Ground-state bootstrap of a tetrahedron of double wells

On the whole of ℝ⁴, with ħ = 1, H = ½(p_x² + p_y² + p_z² + p_w²) + V and
  V = −(x² + y² + z² + w²) + 0.5(x⁴ + y⁴ + z⁴ + w⁴) + 0.25[(x − w)⁴ + (x − y)⁴ + (x − z)⁴ + (y − w)⁴ + (y − z)⁴ + (z − w)⁴] + 0.1x².
Bound the ground energy E₀ on both sides.

Bounds, including derived ones, are rounded outwards (lower ones down, upper ones up). Widths and growth factors come from the printed numbers.

Expanded, V = 1.25x⁴ − x³y − x³z − x³w + 1.5x²y² + 1.5x²z² + 1.5x²w² − xy³ − xz³ − xw³ + 1.25y⁴ − y³z − y³w + 1.5y²z² + 1.5y²w² − yz³ − yw³ + 1.25z⁴ − z³w + 1.5z²w² − zw³ + 1.25w⁴ − 0.9x² − y² − z² − w². The ground state is invariant under (x, y, z, w) → (−x, −y, −z, −w), (z, w) → (w, z) and (y, z) → (z, y). The partial derivatives of V are
  V_x = 5x³ − 3x²y − 3x²z − 3x²w + 3xy² + 3xz² + 3xw² − y³ − z³ − w³ − 1.8x
  V_y = −x³ + 3x²y − 3xy² + 5y³ − 3y²z − 3y²w + 3yz² + 3yw² − z³ − w³ − 2y
  V_z = −x³ + 3x²z − 3xz² − y³ + 3y²z − 3yz² + 5z³ − 3z²w + 3zw² − w³ − 2z
  V_w = −x³ + 3x²w − 3xw² − y³ + 3y²w − 3yw² − z³ + 3z²w − 3zw² + 5w³ − 2w
Stationarity, ⟨[H, O]⟩ = 0, gives
  O = xp_x: ⟨p_x²⟩ = 5⟨x⁴⟩ − 3⟨x³y⟩ − 3⟨x³z⟩ − 3⟨x³w⟩ + 3⟨x²y²⟩ + 3⟨x²z²⟩ + 3⟨x²w²⟩ − ⟨xy³⟩ − ⟨xz³⟩ − ⟨xw³⟩ − 1.8⟨x²⟩
  O = yp_y: ⟨p_y²⟩ = −⟨x³y⟩ + 3⟨x²y²⟩ − 3⟨xy³⟩ + 5⟨y⁴⟩ − 3⟨y³z⟩ − 3⟨y³w⟩ + 3⟨y²z²⟩ + 3⟨y²w²⟩ − ⟨yz³⟩ − ⟨yw³⟩ − 2⟨y²⟩
  O = xp_y − yp_x: −⟨x⁴⟩ − 2⟨x³y⟩ + 3⟨x²yz⟩ + 3⟨x²yw⟩ + 2⟨xy³⟩ − 3⟨xy²z⟩ − 3⟨xy²w⟩ − ⟨xz³⟩ − ⟨xw³⟩ + ⟨y⁴⟩ + ⟨yz³⟩ + ⟨yw³⟩ − 0.2⟨xy⟩ = 0
  O = xp_z − zp_x: −⟨x⁴⟩ − 2⟨x³z⟩ + 3⟨x²yz⟩ + 3⟨x²zw⟩ − ⟨xy³⟩ − 3⟨xyz²⟩ + 2⟨xz³⟩ − 3⟨xz²w⟩ − ⟨xw³⟩ + ⟨y³z⟩ + ⟨z⁴⟩ + ⟨zw³⟩ − 0.2⟨xz⟩ = 0
  O = xp_w − wp_x: −⟨x⁴⟩ − 2⟨x³w⟩ + 3⟨x²yw⟩ + 3⟨x²zw⟩ − ⟨xy³⟩ − 3⟨xyw²⟩ − ⟨xz³⟩ − 3⟨xzw²⟩ + 2⟨xw³⟩ + ⟨y³w⟩ + ⟨z³w⟩ + ⟨w⁴⟩ − 0.2⟨xw⟩ = 0
So E₀ = ⟨ε⟩, with ε = 3.75x⁴ − 3x³y − 3x³z − 3x³w + 4.5x²y² + 4.5x²z² + 4.5x²w² − 3xy³ − 3xz³ − 3xw³ + 3.75y⁴ − 3y³z − 3y³w + 4.5y²z² + 4.5y²w² − 3yz³ − 3yw³ + 3.75z⁴ − 3z³w + 4.5z²w² − 3zw³ + 3.75w⁴ − 1.8x² − 2y² − 2z² − 2w².

Every state has ⟨O†O⟩ ≥ 0, and the ground state also has ⟨O†[H, O]⟩ ≥ 0, as O cannot lower its energy. For O = ∂_x + W, with a polynomial W, these are ⟨P⟩ ≥ 0 and ⟨N⟩ ≥ 0, where
  P = xV_x + W² − W_x, N = ½V_xx − 2WV_x + 0.5|∇W|², and likewise in the other variables.

From below:
  O = ∂_x + 1.6x − 0.4y − 0.4z − 0.4w: P₁ = 5x⁴ − 3x³y − 3x³z − 3x³w + 3x²y² + 3x²z² + 3x²w² − xy³ − xz³ − xw³ + 0.76x² − 1.28xy − 1.28xz − 1.28xw + 0.16y² + 0.32yz + 0.32yw + 0.16z² + 0.32zw + 0.16w² − 1.6
  O = ∂_y − 0.4x + 1.5y − 0.5z − 0.5w: P₂ = −x³y + 3x²y² − 3xy³ + 5y⁴ − 3y³z − 3y³w + 3y²z² + 3y²w² − yz³ − yw³ + 0.16x² − 1.2xy + 0.4xz + 0.4xw + 0.25y² − 1.5yz − 1.5yw + 0.25z² + 0.5zw + 0.25w² − 1.5
  O = ∂_z − 0.4x − 0.5y + 1.5z − 0.5w: P₃ = −x³z + 3x²z² − 3xz³ − y³z + 3y²z² − 3yz³ + 5z⁴ − 3z³w + 3z²w² − zw³ + 0.16x² + 0.4xy − 1.2xz + 0.4xw + 0.25y² − 1.5yz + 0.5yw + 0.25z² − 1.5zw + 0.25w² − 1.5
  O = ∂_w − 0.4x − 0.5y − 0.5z + 1.5w: P₄ = −x³w + 3x²w² − 3xw³ − y³w + 3y²w² − 3yw³ − z³w + 3z²w² − 3zw³ + 5w⁴ + 0.16x² + 0.4xy + 0.4xz − 1.2xw + 0.25y² + 0.5yz − 1.5yw + 0.25z² − 1.5zw + 0.25w² − 1.5
  ε − 0.5P₁ − 0.5P₂ − 0.5P₃ − 0.5P₄ = 1.25x⁴ − x³y − x³z − x³w + 1.5x²y² + 1.5x²z² + 1.5x²w² − xy³ − xz³ − xw³ + 1.25y⁴ − y³z − y³w + 1.5y²z² + 1.5y²w² − yz³ − yw³ + 1.25z⁴ − z³w + 1.5z²w² − zw³ + 1.25w⁴ − 2.42x² + 0.84xy + 0.84xz + 0.84xw − 2.455y² + 1.09yz + 1.09yw − 2.455z² + 1.09zw − 2.455w² + 3.05
This is 0.7 plus a sum of squares, whose exact Gram matrix has size 11.
Hence E₀ ≥ 0.7.

From above:
  O = ∂_x + 2.7x − 0.2y − 0.2z − 0.2w: N₅ = −27x⁴ + 18.2x³y + 18.2x³z + 18.2x³w − 17.4x²y² − 2.4x²yz − 2.4x²yw − 17.4x²z² − 2.4x²zw − 17.4x²w² + 6.6xy³ + 1.2xy²z + 1.2xy²w + 1.2xyz² + 1.2xyw² + 6.6xz³ + 1.2xz²w + 1.2xzw² + 6.6xw³ − 0.4y⁴ − 0.4y³z − 0.4y³w − 0.4yz³ − 0.4yw³ − 0.4z⁴ − 0.4z³w − 0.4zw³ − 0.4w⁴ + 17.22x² − 3.72xy − 3.72xz − 3.72xw + 1.5y² + 1.5z² + 1.5w² + 2.805
  O = ∂_y − 0.2x + 2.7y − 0.2z − 0.2w: N₆ = −0.4x⁴ + 6.6x³y − 0.4x³z − 0.4x³w − 17.4x²y² + 1.2x²yz + 1.2x²yw + 18.2xy³ − 2.4xy²z − 2.4xy²w + 1.2xyz² + 1.2xyw² − 0.4xz³ − 0.4xw³ − 27y⁴ + 18.2y³z + 18.2y³w − 17.4y²z² − 2.4y²zw − 17.4y²w² + 6.6yz³ + 1.2yz²w + 1.2yzw² + 6.6yw³ − 0.4z⁴ − 0.4z³w − 0.4zw³ − 0.4w⁴ + 1.5x² − 3.8xy + 18.3y² − 3.8yz − 3.8yw + 1.5z² + 1.5w² + 2.705
  O = ∂_z − 0.2x − 0.2y + 2.7z − 0.2w: N₇ = −0.4x⁴ − 0.4x³y + 6.6x³z − 0.4x³w + 1.2x²yz − 17.4x²z² + 1.2x²zw − 0.4xy³ + 1.2xy²z − 2.4xyz² + 18.2xz³ − 2.4xz²w + 1.2xzw² − 0.4xw³ − 0.4y⁴ + 6.6y³z − 0.4y³w − 17.4y²z² + 1.2y²zw + 18.2yz³ − 2.4yz²w + 1.2yzw² − 0.4yw³ − 27z⁴ + 18.2z³w − 17.4z²w² + 6.6zw³ − 0.4w⁴ + 1.5x² − 3.8xz + 1.5y² − 3.8yz + 18.3z² − 3.8zw + 1.5w² + 2.705
  O = ∂_w − 0.2x − 0.2y − 0.2z + 2.7w: N₈ = −0.4x⁴ − 0.4x³y − 0.4x³z + 6.6x³w + 1.2x²yw + 1.2x²zw − 17.4x²w² − 0.4xy³ + 1.2xy²w − 2.4xyw² − 0.4xz³ + 1.2xz²w − 2.4xzw² + 18.2xw³ − 0.4y⁴ − 0.4y³z + 6.6y³w + 1.2y²zw − 17.4y²w² − 0.4yz³ + 1.2yz²w − 2.4yzw² + 18.2yw³ − 0.4z⁴ + 6.6z³w − 17.4z²w² + 18.2zw³ − 27w⁴ + 1.5x² − 3.8xw + 1.5y² − 3.8yw + 1.5z² − 3.8zw + 18.3w² + 2.705
  −ε − 0.2N₅ − 0.2N₆ − 0.2N₇ − 0.2N₈ = 1.89x⁴ − 1.8x³y − 1.8x³z − 1.8x³w + 2.46x²y² + 2.46x²z² + 2.46x²w² − 1.8xy³ − 1.8xz³ − 1.8xw³ + 1.89y⁴ − 1.8y³z − 1.8y³w + 2.46y²z² + 2.46y²w² − 1.8yz³ − 1.8yw³ + 1.89z⁴ − 1.8z³w + 2.46z²w² − 1.8zw³ + 1.89w⁴ − 2.544x² + 1.504xy + 1.504xz + 1.504xw − 2.56y² + 1.52yz + 1.52yw − 2.56z² + 1.52zw − 2.56w² − 2.184
This is −3.7 plus a sum of squares, whose exact Gram matrix has size 11.
Hence E₀ ≤ 3.7.

Give weight 1 to x, y, z and w and weight 2 to each momentum. Both conditions, for all O up to a total weight, and stationarity, for products of two such O, form a semidefinite program in the moments. Its least and greatest ⟨H⟩ bound E₀, and its duals are checked exactly. The width between the bounds is relative to the zero-point energy, E₀ − min V ≈ 3.88.

constraints | free moments | lower | upper | width | seconds
⟨V⟩ with position moments only | 15 | −1.9050 | none | — | 0.05
weight 2, without ⟨O†[H, O]⟩ ≥ 0 | 14 | 0.87 | none | — | 0.07
weight 2 (19 operators) | 14 | 0.87 | 3.07 | 0.57 | 0.1
weight 3 (55 operators) | 42 | 1.940 | 2.21 | 0.070 | 0.6
weight 4 (140 operators) | 101 | 1.97101 | 2.016 | 0.012 | 8

Trial states give E₀ ≤ 2.32 (Hartree product) and E₀ ≤ 1.97185 (15 oscillator states a variable). The bootstrap's upper bound passes the first at weight 3.

With constraints left out at weight 3, each bound's distance from the opposite end of the best interval, [1.97101, 1.97185], grows by the factor in brackets:

restriction | lower | upper
no O above weight 2 mixes variables | 1.70 (×8.5) | 2.38 (×1.7)
no O above weight 2 mixes three variables | 1.939 (×1.0) | 2.21 (×1.0)
⟨O†O⟩ only without momenta | −0.40 (×74) | 2.95 (×4.1)
⟨O†O⟩ only to weight 2 | 0.87 (×35) | 3.06 (×4.6)
no O of weight 3 acts on y, z or w | 1.04 (×29) | 2.92 (×4.0)

The same constraints bound other means. The further columns are uncertified.

mean of | certified at weight 3 | a loose optimum at weight 2, without ⟨O†[H, O]⟩ ≥ 0 | Hartree product state
x² | [0.36, 0.59] | 0.72 | 0.53
y² | [0.37, 0.61] | 0.76 | 0.55
xy | [0.15, 0.39] | 0.49 | 0.32
zw | [0.15, 0.41] | 0.51 | 0.33
x⁴ | [0.38, 0.73] | 0.70 | 0.62
p_x² | [0.93, 1.12] | 0.80 | 1.14

The covariance of x and y is in [0.15, 0.39], so they are correlated. The variance of y is at least 0.37, so the dipole sum rule makes its polarizability at least 4 × 0.37² ≥ 0.547. The harmonic approximation min V + ½Σω, with min V ≈ −1.9050 and ω ≈ 1.904, 2.002, 2.002, 2.002, gives 2.05, which is provably too high.